Metropolis dynamics of an Ising chain with second-neighbour coupling

Each site of an infinite chain has a spin + or −. A configuration's weight has a factor 1/2 for each pair of equal neighbours, 2/3 for each equal pair at distance 2 and 2 for each + spin. Each site flips at the rate min(1, new weight/old weight). Bound the generator's gap Δ in equilibrium.

All bounds are rounded outwards (lower ones down, upper ones up), and the certificate's g − Σa is rounded down. The percentage width comes from the printed bounds, as does the percentage after “at least”, which is rounded down.

Minus the generator is H = Σhᵢ, where hᵢ flips site i (the dot), and is a projector times the sum g of its two rates:
context | + → − | − → + | g
++·++ | 1 | 2/9 | 11/9
++·+− −+·++ | 1 | 1/2 | 3/2
++·−+ +−·++ | 1 | 8/9 | 17/9
++·−− +−·+− −+·−+ −−·++ | 1/2 | 1 | 3/2
+−·−+ | 9/32 | 1 | 41/32
+−·−− −−·−+ | 1/8 | 1 | 9/8
−+·+− | 8/9 | 1 | 17/9
−+·−− −−·+− | 2/9 | 1 | 11/9
−−·−− | 1/18 | 1 | 19/18

Path coupling gives Δ ≥ κ if a one-site difference between two copies always heals faster, by κ, than it spreads. It spreads to a neighbour at the difference of that neighbour's two flip rates. The worst contexts, one for each net rate:
context | healing rate | spreading rates at offsets −2,−1,1,2 | net
+++−·+−+− | 3/2 | 1/2, 2/3, 3/8, 1/2 | −13/24
−+−+·+−+− | 17/9 | 1/2, 23/32, 23/32, 1/2 | −79/144
+−++·++−− | 11/9 | 1/2, 1/2, 1/2, 5/18 | −5/9
+++−·−+++ | 41/32 | 1/2, 1/2, 1/2, 1/2 | −23/32
+−++·++−+ | 11/9 | 1/2, 1/2, 1/2, 1/2 | −7/9
So it fails.

On 2 free sites (in parentheses) between fixed ones, the slowest blocks of H are
++(++,+−,−+,−−)+− (and 1 more with this spectrum): [[36,−18,−18,0], [−9,27,0,−18], [−4,0,13,−9], [0,−16,−18,34]]/18, characteristic polynomial x(324x³ − 1980x² + 3691x − 2067), eigenvalues 0, 1.05, 1.96, 3.10
++(++,+−,−+,−−)−+ (and 1 more with this spectrum): [[576,−288,−288,0], [−256,400,0,−144], [−144,0,225,−81], [0,−288,−288,576]]/288, characteristic polynomial x(x − 2)(576x² − 2402x + 1875), eigenvalues 0, 1.04, 2, 3.13
++(++,+−,−+,−−)−− (and 1 more with this spectrum): [[12,−4,−8,0], [−8,12,0,−4], [−4,0,5,−1], [0,−8,−8,16]]/8, characteristic polynomial x(32x³ − 180x² + 312x − 165), eigenvalues 0, 1.02, 1.80, 2.80
−+(++,+−,−+,−−)+−: [[4,−2,−2,0], [−1,2,0,−1], [−1,0,2,−1], [0,−2,−2,4]]/2, eigenvalues 0, 1, 2, 3

On 3 free sites, the slowest blocks of H are
+−(+++,++−,+−+,+−−,−++,−+−,−−+,−−−)+− (and 1 more with this spectrum): [[864,−288,−288,0,−288,0,0,0], [−144,432,0,−144,0,−144,0,0], [−144,0,369,−144,0,0,−81,0], [0,−288,−288,612,0,0,0,−36], [−256,0,0,0,656,−256,−144,0], [0,−288,0,0,−288,612,0,−36], [0,0,−288,0,−288,0,640,−64], [0,0,0,−288,0,−288,−288,864]]/288, eigenvalues 0, 0.987, 1.27, 2.21, 2.54, …
−+(+++,++−,+−+,+−−,−++,−+−,−−+,−−−)−− (and 1 more with this spectrum): [[180,−36,−72,0,−72,0,0,0], [−72,172,0,−36,0,−64,0,0], [−36,0,81,−9,0,0,−36,0], [0,−72,−72,160,0,0,0,−16], [−36,0,0,0,88,−16,−36,0], [0,−72,0,0,−72,153,0,−9], [0,0,−72,0,−72,0,148,−4], [0,0,0,−72,0,−72,−72,216]]/72, eigenvalues 0, 0.976, 1.17, 2.11, 2.32, …

A short certificate, checked exactly, is M = 0.5{h₁,h₂} + 0.5{h₂,h₃} + {h₁,h₃} + ΣᵢΣ_P aᵢ(P) g(P) Pᵢ ≥ 0, where h = Σg(P) P, with one projector P for each context:
context | g | a₁, a₂, a₃ | g − Σa
++·++ | 11/9 | 0.25, 0, 0.2 | 0.772
++·+− | 3/2 | 0.3, 0.15, 0.28 | 0.77
++·−+ | 17/9 | 0.31, 0.33, 0.47 | 0.778
++·−− | 3/2 | 0.31, 0.18, 0.24 | 0.77
+−·++ | 17/9 | 0.47, 0.33, 0.31 | 0.778
+−·+− | 3/2 | 0.1, 0.3, 0.33 | 0.77
+−·−+ | 41/32 | 0.25, 0.05, 0.21 | 0.77125
+−·−− | 9/8 | 0.6, −0.25, 0 | 0.775
−+·++ | 3/2 | 0.25, 0.15, 0.33 | 0.77
−+·+− | 17/9 | 0.45, 0.21, 0.45 | 0.778
−+·−+ | 3/2 | 0.32, 0.3, 0.11 | 0.77
−+·−− | 11/9 | 0, 0.11, 0.34 | 0.772
−−·++ | 3/2 | 0.25, 0.18, 0.3 | 0.77
−−·+− | 11/9 | 0.3, 0.1, 0.05 | 0.772
−−·−+ | 9/8 | 0, −0.2, 0.55 | 0.775
−−·−− | 19/18 | 0, 0.2, 0.08 | 0.775
The anticommutators have total weight 1 at each distance up to 2, as in H², and farther terms commute and have products ≥ 0. So the translates of M add up to at most H² − 0.77H, and Δ ≥ 0.77.

The transfer matrix on ++, +−, −+, −− is [[4,6,0,0], [0,0,8,3], [6,4,0,0], [0,0,12,2]]/6. From 81x⁴ − 81x³ − 54x² − 90x − 25 = 0 its top eigenvalue is 1.780, with left vector (1, 0.9788, 1.113, 0.3383) and right (1, 1.113, 0.9788, 1.353). Unrounded, these give P(+++) = 0.103, P(++−) = 0.172, P(+−+) = 0.197, P(+−−) = 0.102, P(−++) = 0.172, P(−+−) = 0.128, P(−−+) = 0.102, P(−−−) = 0.024.

Upper bounds. A test function Σₓe^(ikx)uₓ gives Δ ≤ f/S, its Dirichlet form over its variance, per site. Below, [w] is 1 where the string w occurs and 0 elsewhere. For u = spin at k = 2π/3, f sums probability × rate × |change|² over one direction of each move that contributes: ++(−→+)++ 0.0650 × 2/9 × 4; ++(−→+)+− 0.0482 × 1/2 × 4; ++(−→+)−+ 0.0477 × 8/9 × 4; ++(−→+)−− 0.0110 × 1 × 4; −+(−→+)++ 0.0482 × 1/2 × 4; −+(−→+)+− 0.0358 × 1 × 4; −+(−→+)− 0.0436 × 1 × 4; −(−→+)− 0.0236 × 1 × 4; +−(−→+)++ 0.0477 × 8/9 × 4; +−(−→+)+− 0.0354 × 1 × 4; −−(−→+)+ 0.0192 × 1 × 4. S is the Fourier sum of the covariances at all distances, and both come from unrounded values. The best few distinct bounds from each length of string, with k the best multiple of π/2 or π/3 for each u:
u | mean | covariance at distance 0, 1, … | k | S | f | Δ ≤
spin | 0.149 | 0.978, −0.221, −0.119 | 2π/3 | 1.480 | 1.264 | 0.855
[++] | 0.275 | 0.199, 0.0274, −0.0370 | π/2 | 0.286 | 0.391 | 1.37
[+−] | 0.300 | 0.210, −0.0898, −0.00570 | 2π/3 | 0.346 | 0.413 | 1.20
[++−] | 0.172 | 0.142, −0.0296, −0.0296 | 2π/3 | 0.224 | 0.370 | 1.66
[+−+] | 0.197 | 0.158, −0.0389, 0.0164 | π | 0.2434 | 0.3236 | 1.33
[−++−] | 0.108 | 0.0960, −0.0116, −0.0116, 0.0139 | 2π/3 | 0.152 | 0.214 | 1.41
Optimizing u on 3, 4, 5, 7, 9 sites (4, 8, 16, 64, 256 parameters, 0.7 s) gives Δ ≤ 0.8484, 0.8456, 0.8442, 0.8441, 0.8441 at k = 31π/48.

Lower bounds. Let εₘ be the least nonzero level of m consecutive terms with the worst fixed boundary. Terms more than 2 apart commute, so their products are ≥ 0, and ‖h‖ ≤ 17/9. Squaring the block and adding its translates, as Knabe did, then gives Δ ≥ (mεₘ − 2² × 17/9)/(m − 2), which no length below makes positive. More flexibly, a semidefinite program makes Σᵢⱼhᵢhⱼ/(m − |i − j|) − γΣhᵢ/m + Y⊗1 − 1⊗Y ≥ 0 on the block, where Y acts on the excited states of m − 1 terms, within each class of strings that they connect. Over all translates Y cancels and only distant products are missing, so H² ≥ γH and Δ ≥ γ.
m | largest matrix | εₘ ≥ | that boundary | unknowns in Y | γ | seconds
3 | 8 | 0.9762 | −+…−− | 96 | 0.804 | 0.08
4 | 16 | 0.9975 | −−…−− | 448 | 0.8340 | 0.2
5 | 32 | 0.9294 | −+…+− | 1920 | 0.8413 | 2
6 | 64 | 0.9276 | −+…+− | – | not run | 0.05
7 | 128 | 0.9178 | −+…+− | – | not run | 0.1
8 | 256 | 0.8936 | −+…+− | – | not run | 0.7

What mattered at m = 5. Each version of that inequality is limited by a worst block state (uncertified), whose products at distance 0, 1, … add up to about the best γ, in units of its energy. With Y = 0 it has 16, 34, <1, 34, 16% of its energy on successive terms, whereas Y forces equal shares.
version | % of its energy in the leading contexts | products by distance | γ
Y = 0 | +−·+−: 13.2, −+·−+: 13.2, ++·−+: 12.2, +−·++: 12.2, the rest: 49.2 | 1.593, −0.600, −0.304, 0.004, 0.0001 | 0.693
no products beyond distance 2 | +−·+−: 12, −+·−+: 12, ++·−+: 12, +−·++: 12, the rest: 52 | 1.578, −0.415, −0.333 | 0.830
full | ++·−+: 12, +−·++: 12, +−·+−: 12, −+·−+: 12, the rest: 52 | 1.584, −0.417, −0.331, 0.003, 0.002 | 0.8413

So 0.8413 ≤ Δ ≤ 0.8441, a width of 0.33% of the upper bound. The level ε₈ exceeds Δ by at least 5.8%.